Stability against breakup of charges (+5, −1, −2, −2) of masses (5, 5, 3, 1) in a plane

Four point charges move in a continuous plane, with H = Σ pᵢ²/2mᵢ + Σᵢ<ⱼ qᵢqⱼ/rᵢⱼ and ħ = 1. Particles 1 to 4 have charges +5, −1, −2, −2 and masses 5, 5, 3, 1. E is the bottom of the spectrum, at zero total momentum. Labels such as 12 name groups of particles. Is there a bound state, and by how much?

All bounds are rounded outwards (lower ones down, upper ones up). Percentages come from the printed numbers and, except the first trial function's, are rounded down.

By the HVZ theorem the continuum starts at the lowest breakup into two fragments. A trial energy proves binding only against lower bounds on those. A fragment with no attraction counts as 0, and a pair with attraction −g/r and ν = 1/mᵢ + 1/mⱼ has −2g²/ν. Triples are bounded below by a verified local energy (Barta) or by their pairs. Upper bounds come from Gaussians or from their own breakups. Rounded outwards:
12: g = 5, ν = 0.4, energy −125
13: g = 10, ν = 8/15, energy −375
14: g = 10, ν = 1.2, energy [−166.67, −166.66]
123: [−443.43, −441.97], at least 17% below its pair 13
124: [−250.12, −249.44], at least 49% below its pair 14
134: [−451.24, −449.59], at least 19% below its pair 13

The breakups are:
fragments | their charges | energy
134 + 2 | +1, −1 | [−451.24, −449.59]
123 + 4 | +2, −2 | [−443.43, −441.97]
13 + 24 | +3, −3 | −375
124 + 3 | +2, −2 | [−250.12, −249.44]
14 + 23 | +3, −3 | [−166.67, −166.66]
12 + 34 | +4, −4 | −125
234 + 1 | −5, +5 | 0
The lowest is 134 + 2. If the lowest breakup has oppositely charged fragments, their 1/r tail binds them. Here every breakup is of that type. So the system is bound whatever a trial function gives.

A first trial function is exp(−Σ aᵢⱼrᵢⱼ²), with a₁₂ = 110, a₁₃ = 530, a₁₄ = 25 and the rest zero. Its kinetic energy is Σaν ≈ (110 × 0.4 + 530 × 8/15 + 25 × 1.2) ≈ 357. Each ⟨1/r⟩ is √(2π/Ω), where Ω is the pair's resistance in a network of conductances aᵢⱼ: Ω₁₂ = 0.009091, Ω₁₃ = 0.001887, Ω₁₄ = 0.04000, Ω₂₃ = 0.01098, Ω₂₄ = 0.04909, Ω₃₄ = 0.04189. The potential energy is −5 × 26.29 − 10 × 57.70 − 10 × 12.53 + 2 × 23.92 + 2 × 11.31 + 4 × 12.25 ≈ −714. The total, about −357, is 21% short of −451.24.

Sums of such Gaussians, with every aᵢⱼ locally optimized as a random search adds terms, under a growing cap on their widths, give in ball arithmetic the upper bounds U. Margins are relative, and rounded down.
Gaussians | U | margin below −451.24 | below −449.59 (no proof) | seconds
1 | −363 | −19.6% | −19.3% | 0.02
3 | −440 | −2.50% | −2.14% | 0.05
8 | −472 | 4.60% | 4.98% | 0.2
20 | −481.91 | 6.79% | 7.18% | 0.8
60 | −484.65 | 7.40% | 7.79% | 2.1
200 | −484.92 | 7.46% | 7.85% | 7.8

U first passes −451.24 with eight Gaussians. The system is bound, by at least 33.6. A separate splitting of H into triples gives E ≥ −492.6, so the binding energy is at most 43.1.

In the last trial state (⟨1/r⟩ is rounded so as to raise the energy, and ⟨r⟩ is uncertified):
pairs | qᵢqⱼ | ⟨1/r⟩ | ⟨r⟩ | ⟨r⟩ of the pair alone
12 | −5 | 39.646 | 0.0539 | 0.0400
13 | −10 | 72.037 | 0.0283 | 0.0267
14 | −10 | 20.888 | 0.103 | 0.0600
23 | +2 | 29.505 | 0.0601 | –
24 | +2 | 14.719 | 0.119 | –
34 | +4 | 17.298 | 0.108 | –